CH₃⁸⁺ as an irregular cluster: a lower bound from the local energy, built term by term

An electron moves around these fixed nuclei, with positions (x, y, z) in bohr:
  1: charge 6 at (0, 0, 0)
  2: charge 1 at (−0.22, −0.14, −0.09)
  3: charge 1 at (0.16, −0.09, −0.12)
  4: charge 1 at (0.06, −0.28, −0.02)
E is the ground-state energy. In atomic units, without the constant repulsion between the nuclei, H = −∇²/2 + V, where V is the sum over the nuclei of −(charge)/(distance from the nucleus). Write Δ for ∇².
A variational calculation with many Gaussians gives E ≈ −28.772 (computed). The task is to prove a lower bound without a basis set.

Terms that are alike share a coefficient, and are written as sums:
  Σ_A is over nucleus 1
  Σ_B is over nucleus 2
  Σ_C is over nucleus 3
  Σ_D is over nucleus 4
  Σ_K is over the pair (1, 3), 0.22 apart
  Σ_L is over the pair (3, 4), 0.24 apart
  Σ_M is over the pair (1, 2), 0.28 apart
  Σ_N is over the pair (1, 4), 0.29 apart
  Σ_O is over the pair (2, 4), 0.32 apart
  Σ_P is over the pair (2, 3), 0.38 apart
  Σ_T is over the triple (1, 3, 4)
  Σ_U is over the triple (1, 2, 3)
Inside a sum, a, b and d are the electron's distances from the first, second and third nucleus. So |∇a| = 1 and Δa = 2/a, and c = ∇a·∇b is the cosine of the angle between the directions to the two nuclei. Also r² = x² + y² + z².

The local energy of φ = exp(−S) is
  W = Hφ/φ = V + ΔS/2 − |∇S|²/2.
For any state ψ, integration by parts gives ⟨ψ|H − W|ψ⟩ = ∫|∇ψ − ψ∇φ/φ|²/2 ≥ 0, so E ≥ inf W (Barta's inequality). Here S must be finite inside the region. It may have cusps, but no kink across a surface, which would add a delta function to W. W is concave in the coefficients of S, so optimizing them is a convex problem with one constraint for each configuration, and only a few constraints are active. Adding a multiple of f to S changes W at the rate Δf/2 − ∇S·∇f. It can raise the best bound by at most its coefficient times the sum of these rates, weighted by the active constraints' Lagrange multipliers. Limits are for ε → 0⁺. Where W diverges, the constraint is that its leading coefficient is not negative, and the rates are those of that coefficient. The rates use the printed coefficients. Multipliers and optimized values are only computed. The multipliers add up to 1, apart from those where W diverges, and negligible ones are left out. “Proved” means that W ≥ the bound was verified for all configurations by interval arithmetic on boxes, with 1/r as a coordinate far away, and with each pole bounded through its coefficient. Proved bounds are rounded down, and the gaps and their percentages come from the bounds and E as printed.

Start with S = α Σ_A(a) + β Σ_B(a) + γ Σ_C(a) + δ Σ_D(a), a product of orbitals on all the nuclei. W's poles at the nuclei must not be negative, so α ≥ 6, β ≥ 1, γ ≥ 1 and δ ≥ 1. But far away all the ∇a are parallel, so |∇S|² tends to at least 81, and the best bound is only −81/2. S needs each cusp only near its own nucleus.

Each new term comes from a scan of simple ones, with additive constants sized from the variational calculation. Every candidate in turn is added, with all the coefficients roughly optimized, and one is picked by how close its bound comes to the computed E, with a penalty for a long formula. The other candidates shown are sampled afterwards, favouring those that gain, but leaving out any that beat it or nearly tie. Pairs of the candidates shown are tried too, though some may be skipped. A pair is kept only if it looks clearly better than those tried that include the term picked and have no tiny coefficient. The search also tries dropping a term that it added earlier, or changing any additive constant in it. These tries are reported only when they are adopted.

Round 1. About 430 candidates are tried for a term ηf, including these:
  f = Σ_O(1/(0.1 + ab)), Δf = Σ_O(−2a/(b(0.1 + ab)²) − 2b/(a(0.1 + ab)²) − 2c/(0.1 + ab)² + 2a²/(0.1 + ab)³ + 2b²/(0.1 + ab)³ + 4abc/(0.1 + ab)³).
  f = Σ_U(1/(a + b + d)).
  f = Σ_M(ab/(0.2 + a + b)), Δf = Σ_M(2a/(b(0.2 + a + b)) + 2b/(a(0.2 + a + b)) + 2c/(0.2 + a + b) − 2a(2 + c)/(0.2 + a + b)² − 2b(2 + c)/(0.2 + a + b)² + 4ab(1 + c)/(0.2 + a + b)³).
  f = ln(10 Σ_A(exp(−5a)) + Σ_B(exp(−5a)) + Σ_C(exp(−5a)) + Σ_D(exp(−5a))).
  f = Σ_M(ab/(0.05 + a + b)), Δf = Σ_M(2a/(b(0.05 + a + b)) + 2b/(a(0.05 + a + b)) + 2c/(0.05 + a + b) − 2a(2 + c)/(0.05 + a + b)² − 2b(2 + c)/(0.05 + a + b)² + 4ab(1 + c)/(0.05 + a + b)³).
  f = xy/√(0.1 + r²), Δf = 3r²xy/((0.1 + r²)²√(0.1 + r²)) − 7xy/((0.1 + r²)√(0.1 + r²)).
  f = Σ_U(abd/(a + b + d)³).
With all the coefficients optimized again:
  f | best η | bound
  Σ_O(1/(0.1 + ab)) | −0.051 | −36.5
  Σ_U(1/(a + b + d)) | −0.049 | −37.1
  Σ_M(ab/(0.2 + a + b)) | 1.5 | −35.2
  ln(10 Σ_A(exp(−5a)) + Σ_B(exp(−5a)) + Σ_C(exp(−5a)) + Σ_D(exp(−5a))) | −0.84 | −29.6
  Σ_M(ab/(0.05 + a + b)) | 1.1 | −35.6
  xy/√(0.1 + r²) | no gain (meaning under about 1% of what is left to gain)
  Σ_U(abd/(a + b + d)³) | 4.1 | −34.1
Keep ln(10 Σ_A(exp(−5a)) + Σ_B(exp(−5a)) + Σ_C(exp(−5a)) + Σ_D(exp(−5a))), so that S = α Σ_A(a) + β Σ_B(a) + γ Σ_C(a) + δ Σ_D(a) + η ln(10 Σ_A(exp(−5a)) + Σ_B(exp(−5a)) + Σ_C(exp(−5a)) + Σ_D(exp(−5a))).
With η = −0.9, δ = 0.2, γ = 0.28, β = 0.22 and α = 1.96, E ≥ −29.58 is proved, which leaves a gap of 0.81 to the computed E.
At the optimum, the active constraints are:
  (1) (0, −0.169, −0.185), 0.19 from nucleus 3: multiplier 0.54
  (2) (−0.005, 0.087, 0.056), 0.10 from nucleus 1: multiplier 0.43
  (3) (0.17, −0.13, 0.06), 0.18 from nucleus 3: multiplier 0.03

Round 2. About 420 candidates are tried for a term ζf, including these:
  f = Σ_N((a − b)⁴), Δf = Σ_N(8(a − b)³/a − 8(a − b)³/b + 24(1 − c)(a − b)²).
  f = Σ_B(a²/(0.5 + a)), Δf = Σ_B(6/(0.5 + a) − 6a/(0.5 + a)² + 2a²/(0.5 + a)³).
  f = z²/(0.1 + r²)², Δf = 2/(0.1 + r²)² − 28z²/(0.1 + r²)³ + 24r²z²/(0.1 + r²)⁴.
  f = z²/(0.05 + r²)², Δf = 2/(0.05 + r²)² − 28z²/(0.05 + r²)³ + 24r²z²/(0.05 + r²)⁴.
  f = Σ_U(ln(a + b + d)).
With all the coefficients optimized again:
  f | rates at (1), (2), (3) | weighted sum | best ζ | bound
  Σ_N((a − b)⁴) | 0.016, −0.49, 0.0041 | −0.20 | −0.76 | −29.48
  Σ_B(a²/(0.5 + a)) | 1.7, −1.1, −1.8 | 0.39 | 0.24 | −29.47
  z²/(0.1 + r²)² | −56, 24, 26 | −19 | no gain
  z²/(0.05 + r²)² | −93, 32, 61 | −35 | no gain
  Σ_U(ln(a + b + d)) | −1.1, −9.0, −7.8 | −4.7 | −0.087 | −29.19
Keep Σ_U(ln(a + b + d)), so that S = α Σ_A(a) + β Σ_B(a) + γ Σ_C(a) + δ Σ_D(a) + η ln(10 Σ_A(exp(−5a)) + Σ_B(exp(−5a)) + Σ_C(exp(−5a)) + Σ_D(exp(−5a))) + ζ Σ_U(ln(a + b + d)).
With ζ = −0.09, η = −0.74, δ = 0.24, γ = 0.44, β = 0.355 and α = 2.767, E ≥ −29.21 is proved, which leaves a gap of 0.44.
At the optimum, the active constraints are:
  (1) (0.29, −0.2, 0.07), 0.26 from nuclei 3 and 4: multiplier 0.42
  (2) (−0.014, 0.067, 0.029), 0.074 from nucleus 1: multiplier 0.25
  (3) (−0.07, −0.12, −0.11), 0.15 from nucleus 2: multiplier 0.23
  (4) (0.06, −0.11, −0.13), 0.10 from nucleus 3: multiplier 0.1

Round 3. About 420 candidates are tried for a term κf, including these:
  f = Σ_L(a/(a + b)), Δf = Σ_L(2/(a(a + b)) − 2(2 + c)/(a + b)² − 2a/(b(a + b)²) + 4a(1 + c)/(a + b)³).
  f = Σ_N(b/(0.5 + a)), Δf = Σ_N(2/(b(0.5 + a)) − 2b/(a(0.5 + a)²) − 2c/(0.5 + a)² + 2b/(0.5 + a)³).
  f = Σ_O(1/(a + b)), Δf = Σ_O(−2/(a(a + b)²) − 2/(b(a + b)²) + 4(1 + c)/(a + b)³).
  f = Σ_N((a − b)⁴).
One more from the sample is left out, because its weighted sum of rates is unreliable.
With all the coefficients optimized again:
  f | rates at (1), (2), (3), (4) | weighted sum | best κ | bound
  Σ_L(a/(a + b)) | −0.974, 0.177, −2.59, 13.4 | 0.38 | no gain
  Σ_N(b/(0.5 + a)) | −0.11, −15, 6.6, 8.4 | −1.4 | −0.13 | −29.10
  Σ_O(1/(a + b)) | 16, 21, −69, −8.8 | −4.8 | no gain
  Σ_N((a − b)⁴) | 0.034, −0.92, 0.029, 0.0067 | −0.21 | −0.61 | −29.12
Keep Σ_N(b/(0.5 + a)), so that S = α Σ_A(a) + β Σ_B(a) + γ Σ_C(a) + δ Σ_D(a) + η ln(10 Σ_A(exp(−5a)) + Σ_B(exp(−5a)) + Σ_C(exp(−5a)) + Σ_D(exp(−5a))) + ζ Σ_U(ln(a + b + d)) + κ Σ_N(b/(0.5 + a)).
With κ = −0.13, ζ = −0.08, η = −0.63, δ = 0.42, γ = 0.48, β = 0.371 and α = 3.11, E ≥ −29.12 is proved, which leaves a gap of 0.35.
At the optimum, the active constraints are:
  (1) (−0.01, 0.14, 0.12), 0.18 from nucleus 1: multiplier 0.58
  (2) (−0.04, −0.15, −0.08), 0.17 from nuclei 1 and 4: multiplier 0.28
  (3) (0.11, −0.13, −0.12), 0.064 from nucleus 3: multiplier 0.1
  (4) (−0.01, 0.02, 0.02), 0.030 from nucleus 1: multiplier 0.04

Round 4. About 410 candidates are tried for a term νf, including these:
  f = Σ_O(1/(0.01 + ab)), Δf = Σ_O(−2a/(b(0.01 + ab)²) − 2b/(a(0.01 + ab)²) − 2c/(0.01 + ab)² + 2a²/(0.01 + ab)³ + 2b²/(0.01 + ab)³ + 4abc/(0.01 + ab)³).
  f = Σ_P(1/(a + b)), Δf = Σ_P(−2/(a(a + b)²) − 2/(b(a + b)²) + 4(1 + c)/(a + b)³).
  f = ln(0.03 Σ_A(exp(−6a)) + Σ_B(exp(−6a)) + Σ_C(exp(−6a)) + Σ_D(exp(−6a))).
  f = Σ_D(ln(0.01 + a²)), Δf = Σ_D(6/(0.01 + a²) − 4a²/(0.01 + a²)²).
With all the coefficients optimized again:
  f | rates at (1), (2), (3), (4) | weighted sum | best ν | bound
  Σ_O(1/(0.01 + ab)) | 160, −780, 72, 260 | −110 | −0.00032 | −29.08
  Σ_P(1/(a + b)) | 18, −58, −94, 17 | −15 | −0.015 | −28.97
  ln(0.03 Σ_A(exp(−6a)) + Σ_B(exp(−6a)) + Σ_C(exp(−6a)) + Σ_D(exp(−6a))) | 26, −17, −49, 7.8 | 5.7 | 0.019 | −29.03
  Σ_D(ln(0.01 + a²)) | −23, 51, 34, −21 | 3.5 | 0.0069 | −29.08
Keep Σ_P(1/(a + b)), so that S = α Σ_A(a) + β Σ_B(a) + γ Σ_C(a) + δ Σ_D(a) + η ln(10 Σ_A(exp(−5a)) + Σ_B(exp(−5a)) + Σ_C(exp(−5a)) + Σ_D(exp(−5a))) + ζ Σ_U(ln(a + b + d)) + κ Σ_N(b/(0.5 + a)) + ν Σ_P(1/(a + b)).
With ν = −0.015, κ = −0.12, ζ = −0.11, η = −0.7, δ = 0.42, γ = 0.427, β = 0.34 and α = 2.852, E ≥ −28.98 is proved, which leaves a gap of 0.21.
At the optimum, the active constraints are:
  (1) (−0.05, 0.14, 0.09), 0.17 from nucleus 1: multiplier 0.413
  (2) (0.235, −0.149, −0.033), 0.13 from nucleus 3: multiplier 0.36
  (3) (−0.053, −0.065, −0.037), 0.092 from nucleus 1: multiplier 0.22
  (4) (−0.015, 0.002, 0.009), 0.018 from nucleus 1: multiplier 0.007

Round 5. About 410 candidates are tried for a term τf, including these:
  f = Σ_L(ln(0.1 + (a − b)²)), Δf = Σ_L(4(a − b)/(a(0.1 + (a − b)²)) − 4(a − b)/(b(0.1 + (a − b)²)) + 4(1 − c)/(0.1 + (a − b)²) + 8(a − b)²(c − 1)/(0.1 + (a − b)²)²).
  f = Σ_K(a/(0.5 + b)), Δf = Σ_K(2/(a(0.5 + b)) − 2a/(b(0.5 + b)²) − 2c/(0.5 + b)² + 2a/(0.5 + b)³).
  f = Σ_T(abd/(a + b + d)³).
  f = x²y²/(0.1 + r²)², Δf = 2x²/(0.1 + r²)² + 2y²/(0.1 + r²)² − 44x²y²/(0.1 + r²)³ + 24r²x²y²/(0.1 + r²)⁴.
  f = Σ_K(ln(a + b)), Δf = Σ_K(2/(a(a + b)) + 2/(b(a + b)) − 2(1 + c)/(a + b)²).
  f = Σ_K(ln(0.1 + ab)), Δf = Σ_K(2a/(b(0.1 + ab)) + 2b/(a(0.1 + ab)) + 2c/(0.1 + ab) − a²/(0.1 + ab)² − b²/(0.1 + ab)² − 2abc/(0.1 + ab)²).
  f = x/√(0.01 + r²), Δf = 3r²x/((0.01 + r²)²√(0.01 + r²)) − 5x/((0.01 + r²)√(0.01 + r²)).
With all the coefficients optimized again:
  f | rates at (1), (2), (3), (4) | weighted sum | best τ | bound
  Σ_L(ln(0.1 + (a − b)²)) | 1.8, 11, 11, 9.7 | 7.2 | 0.0025 | −28.963
  Σ_K(a/(0.5 + b)) | −1.5, −7.2, 6.8, 67 | −1.2 | −0.058 | −28.924
  Σ_T(abd/(a + b + d)³) | −0.21, −0.37, −0.53, 17 | −0.22 | −0.029 | −28.970
  x²y²/(0.1 + r²)² | 0.53, −3.0, 0.17, 0.023 | −0.82 | −0.0091 | −28.969
  Σ_K(ln(a + b)) | −16, −9.2, 11, 160 | −6.4 | −0.0057 | −28.953
  Σ_K(ln(0.1 + ab)) | −6.7, 4.6, 12, 120 | 2.4 | 0.018 | −28.946
  x/√(0.01 + r²) | 10, −14, 54, 85 | 12 | 0.0039 | −28.947
Keep Σ_K(a/(0.5 + b)), so that S = α Σ_A(a) + β Σ_B(a) + γ Σ_C(a) + δ Σ_D(a) + η ln(10 Σ_A(exp(−5a)) + Σ_B(exp(−5a)) + Σ_C(exp(−5a)) + Σ_D(exp(−5a))) + ζ Σ_U(ln(a + b + d)) + κ Σ_N(b/(0.5 + a)) + ν Σ_P(1/(a + b)) + τ Σ_K(a/(0.5 + b)).
With τ = −0.06, ν = −0.01, κ = −0.12, ζ = −0.09, η = −0.655, δ = 0.424, γ = 0.403, β = 0.33 and α = 3.104, E ≥ −28.928 is proved, which leaves a gap of 0.16.
At the optimum, the active constraints are:
  (1) (−0.29, 0.06, 0.02), 0.24 from nucleus 2: multiplier 0.48
  (2) (0.193, −0.149, −0.011), 0.13 from nucleus 3: multiplier 0.24
  (3) (0.024, −0.086, −0.072), 0.11 from nucleus 1: multiplier 0.16
  (4) (−0.002, 0.027, 0.027), 0.038 from nucleus 1: multiplier 0.09
  (5) (−0.12, −0.22, 0.02), 0.17 from nucleus 2: multiplier 0.03

Round 6. About 400 candidates are tried for a term ξf, including these:
  f = ln(Σ_A(exp(−8a)) + Σ_B(exp(−8a)) + 10 Σ_C(exp(−8a)) + Σ_D(exp(−8a))).
  f = ln(Σ_A(exp(−8a)) + Σ_B(exp(−8a)) + 30 Σ_C(exp(−8a)) + Σ_D(exp(−8a))).
  f = Σ_C(ln(0.05 + a²)), Δf = Σ_C(6/(0.05 + a²) − 4a²/(0.05 + a²)²).
  f = Σ_M(b/(0.05 + a)), Δf = Σ_M(2/(b(0.05 + a)) − 2b/(a(0.05 + a)²) − 2c/(0.05 + a)² + 2b/(0.05 + a)³).
  f = Σ_M(b/(0.5 + a)), Δf = Σ_M(2/(b(0.5 + a)) − 2b/(a(0.5 + a)²) − 2c/(0.5 + a)² + 2b/(0.5 + a)³).
  f = ln(1.5 Σ_A(exp(−6a)) + Σ_B(exp(−6a)) + Σ_C(exp(−6a)) + Σ_D(exp(−6a))).
  f = ln(Σ_A(exp(−6a)) + Σ_B(exp(−6a)) + 10 Σ_C(exp(−6a)) + Σ_D(exp(−6a))).
With all the coefficients optimized again:
  f | rates at (1), (2), (3), (4), (5) | weighted sum | best ξ | bound
  ln(Σ_A(exp(−8a)) + Σ_B(exp(−8a)) + 10 Σ_C(exp(−8a)) + Σ_D(exp(−8a))) | 29, −28, −52, −38, 13 | −4.2 | −0.0026 | −28.919
  ln(Σ_A(exp(−8a)) + Σ_B(exp(−8a)) + 30 Σ_C(exp(−8a)) + Σ_D(exp(−8a))) | 33, −33, −64, −11, 16 | −2.8 | −0.0048 | −28.918
  Σ_C(ln(0.05 + a²)) | −18, 25, 43, −6.6, −11 | 3.3 | 0.0049 | −28.914
  Σ_M(b/(0.05 + a)) | 9.0, 7.2, 48, −400, 23 | −22 | no gain
  Σ_M(b/(0.5 + a)) | 1.2, −2.8, 5.4, −22, 6.9 | −1.0 | −0.048 | −28.900
  ln(1.5 Σ_A(exp(−6a)) + Σ_B(exp(−6a)) + Σ_C(exp(−6a)) + Σ_D(exp(−6a))) | 17, −2.6, −18, −75, 2.1 | −2.0 | −0.0057 | −28.920
  ln(Σ_A(exp(−6a)) + Σ_B(exp(−6a)) + 10 Σ_C(exp(−6a)) + Σ_D(exp(−6a))) | 22, −21, −41, −18, 8.1 | −2.4 | −0.0050 | −28.919
Keep Σ_M(b/(0.5 + a)), so that S = α Σ_A(a) + β Σ_B(a) + γ Σ_C(a) + δ Σ_D(a) + η ln(10 Σ_A(exp(−5a)) + Σ_B(exp(−5a)) + Σ_C(exp(−5a)) + Σ_D(exp(−5a))) + ζ Σ_U(ln(a + b + d)) + κ Σ_N(b/(0.5 + a)) + ν Σ_P(1/(a + b)) + τ Σ_K(a/(0.5 + b)) + ξ Σ_M(b/(0.5 + a)).
With ξ = −0.05, τ = −0.13, ν = −0.01, κ = −0.13, ζ = −0.068, η = −0.617, δ = 0.45, γ = 0.36, β = 0.383 and α = 3.282, E ≥ −28.905 is proved, which leaves a gap of 0.13.

In all, S = 3.282 Σ_A(a) + 0.383 Σ_B(a) + 0.36 Σ_C(a) + 0.45 Σ_D(a) − 0.617 ln(10 Σ_A(exp(−5a)) + Σ_B(exp(−5a)) + Σ_C(exp(−5a)) + Σ_D(exp(−5a))) − 0.068 Σ_U(ln(a + b + d)) − 0.13 Σ_N(b/(0.5 + a)) − 0.01 Σ_P(1/(a + b)) − 0.13 Σ_K(a/(0.5 + b)) − 0.05 Σ_M(b/(0.5 + a))
gives E ≥ −28.905. The gap is 0.46% of the binding energy, −E.